Relaxation rate of a birth–death process with cooperative self-activation

A count n = 0, 1, 2, … rises by one at rate b(n) = 6 + 6n²/(n² + 16) (inflow + cooperative self-activation) and falls by one at rate d(n) = 12n/(n + 2) + 0.5n(n + 2) (Michaelis–Menten removal + recombination with an excess partner). Bound the generator's gap Δ, with no cut-off on n.

Bounds are rounded outwards (lower ones down, upper ones up), and the constant B in Hardy's inequality is rounded up. Percentages come from the printed bounds.

For any observable f, the differences f(n+1) − f(n) decay under a tridiagonal matrix whose row n is −d(n), a(n) = b(n) + d(n+1), −b(n+1). Constants drop out, so its lowest level is Δ. A positive trial vector with successive ratios v(n) gives Chen's Barta-type bound Δ ≥ inf κ(n), κ = a(n) − d(n)/v(n−1) − b(n+1)v(n).
With v = 1, κ = (2n⁷ + 17n⁶ + 119n⁵ + 613n⁴ + 1599n³ + 4466n² + 6192n + 16800)/[2(n + 3)(n + 2)(n² + 16)(n² + 2n + 17)], and runs 175/34, 621/170, 3.74, 4.46, 5.41, 6.43, …. Its least value is at n = 1, so Δ ≥ 621/170.

From π(n+1)/π(n) = b(n)/d(n+1), the equilibrium π runs 0.300, 0.328, 0.208, 0.102, 0.042, 0.014, 0.0042, …, with median 1. Hardy's inequality gives Δ ≥ 1/(4B), where B is the largest product of a tail's probability and the resistance Σ1/(πb) between it and the median. From the unrounded π, the largest on each side are 1/b(0) = 1/6 for n = 0 and 0.163 × 1.15 for n ≥ 3. So Δ ≥ 1/(4 × 0.188) ≥ 1.32.

To force κ ≥ x, take p(n) = b(n+1)v(n) from the pivots p(n) = a(n) − x − b(n)d(n)/p(n−1):
n | b | d | a | p at x = 4.2, rounded down | at 4.4, up
0 | 6 | 0 | 11.5 | 7.3 | 7.1
1 | 108/17 | 5.5 | 278/17 | 7.36 | 7.04
2 | 7.2 | 10 | 21.9 | 7.91 | 7.28
3 | 8.16 | 14.7 | 28.16 | 8.79 | 7.29
4 | 9 | 20 | 491/14 | 10.3 | 5.99
5 | 396/41 | 365/14 | 1749/41 | – | −3.78
As p(4) ≥ b(5), continue with v = 1. Then κ(5 + j) − 4.2 ≥ (10j⁷ + 393j⁶ + 6841j⁵ + 68407j⁴ + 420857j³ + 1570800j² + 3209876j + 2666336)/[10(j + 7)(j + 8)(j² + 10j + 41)(j² + 12j + 52)] ≥ 0, so Δ ≥ 4.2. The pivot −3.78 shows that a finite block has a level at or below 4.4, so Δ ≤ 4.4.

The same two tests, with x optimized:
pivots kept | tail v | Δ ≥ | Δ ≤ | width over the best upper bound | seconds
2 | 11/10 | 3.83 | 7.54 | 86% | 0.3
3 | 1 | 4.12 | 5.78 | 39% | 0.4
5 | 1 | 4.244 | 4.54 | 6.9% | 0.3
6 | 1 | 4.280 | 4.375 | 2.2% | 0.4
8 | 1 | 4.29575 | 4.3011 | 0.12% | 0.4
9 | 1 | 4.29640 | 4.29738 | 0.023% | 0.3
11 | 1 | 4.29653 | 4.29656 | <0.001% | 0.4

So 4.29653 ≤ Δ ≤ 4.29656, a width of under 0.001% of the upper bound. Hardy reaches 31% of that bound, and v = 1 reaches 85%. The test function n has ⟨b⟩/Var n ≈ 6.787/1.573, about 1.00 times that bound (uncertified).